A particle in a convex hexagon

The vertices are A(0, 0), B(3, 2), C(7, 7), D(4, 7), E(1, 6) and F(0, 3). Bound the lowest eigenvalue λ of the continuum −∇² with hard walls.

Bounds are rounded outwards (lower ones down, upper ones up), and mean energies are rounded up. Gaps and errors come from the printed bounds.

Each side has a linear function d that vanishes on it, and a point's distance from it is d/|∇d|.

side | function | length | value at (2, 4) | length/distance
AB | d₁ = 3y − 2x | √13 | 8 | 13/8
BC | d₂ = 4y + 7 − 5x | √41 | 13 | 41/13
CD | d₃ = 7 − y | 3 | 3 | 1
DE | d₄ = x + 17 − 3y | √10 | 7 | 10/7
EF | d₅ = 3x + 3 − y | √10 | 5 | 2
FA | d₆ = x | 3 | 2 | 3/2

The area is S = 24, the perimeter P = 22.333, and the last column adds up to Q = 10.707. As 8d₂ + 7d₄ + 11d₅ = 208, the inradius is R ≤ 208/(8√41 + 7√10 + 11√10) ≤ 1.924. With j = 2.4048255… the first zero of J₀, the classical inequalities for convex regions give:

name | inequality | bound
Hersch | λ ≥ (π/2R)² | 0.6665
Makai | λ ≥ (πP/4S)² | 0.5341
Faber–Krahn | λ ≥ πj²/S | 0.7570
Pólya–Szegő | λ ≤ j²Q/2S | 1.291
Pólya | λ ≤ (πP/2S)² | 2.137

Next, |∇ψ|² = (1/10)(∂xψ + 3∂yψ)² + (1/10)(3∂xψ − ∂yψ)². The longest chords in these directions are (17/8)×(1, 3) (between A and (17/8, 51/8)) and (26/19)×(3, −1) (between E and (97/19, 88/19)). On a chord t×v, the squared derivative along v costs at least π²/t², so λ ≥ π²(32/1445 + 361/6760) ≥ 0.7456.

Barta's bound is the infimum of −∇²φ/φ for a positive φ. With φ = d₂ d₃^0.2 d₄^0.5 d₅^0.7 d₆^0.1 that ratio is

0.16/d₃² + 2.5/d₄² + 2.1/d₅² + 0.09/d₆² + 1.6/(d₂d₃) + 17/(d₂d₄) + 26.6/(d₂d₅) + 1/(d₂d₆) − 0.6/(d₃d₄) − 0.28/(d₃d₅) − 4.2/(d₄d₅) − 0.1/(d₄d₆) − 0.42/(d₅d₆).

Exact Bernstein coefficients on 14 triangles show it to be at least 0.608. At (2.2, 4.7), where d = (9.7, 14.8, 2.3, 5.1, 4.9, 2.2), it is 0.6102. This bound is below Faber–Krahn's.

Crouzeix–Raviart elements prove λ₂ ≥ 1.83, so Temple's bound is mean − variance/(1.83 − mean). The trial states are d₁d₂d₃d₄d₅d₆ times a polynomial. The mean energy and variance below belong to the polynomial that is best for Temple, and Rayleigh's upper bound has its own.

degree | terms | mean | variance | Temple | Rayleigh | gap/Rayleigh | time
0 | 1 | 1.286 | 1.56 | no bound | 1.286 | – | 9 ms
1 | 3 | 1.180 | 1.31 | no bound | 1.170 | – | 10 ms
2 | 6 | 1.1073 | 0.7908 | 0.013 | 1.074 | 99% | 10 ms
4 | 15 | 1.118 | 0.5244 | 0.381 | 1.050 | 64% | 20 ms
6 | 28 | 1.125 | 0.3725 | 0.596 | 1.044 | 43% | 40 ms
8 | 45 | 1.132 | 0.2932 | 0.711 | 1.0409 | 32% | 70 ms

Lehmann–Goerisch with 821 quintic finite-element functions gives 1.038605 ≤ λ ≤ 1.038607. Measured from the latter, Temple's error at degree 8 is about 140 times Rayleigh's. At B, with 162.3°, ψ grows as r^1.11, but these polynomials as r².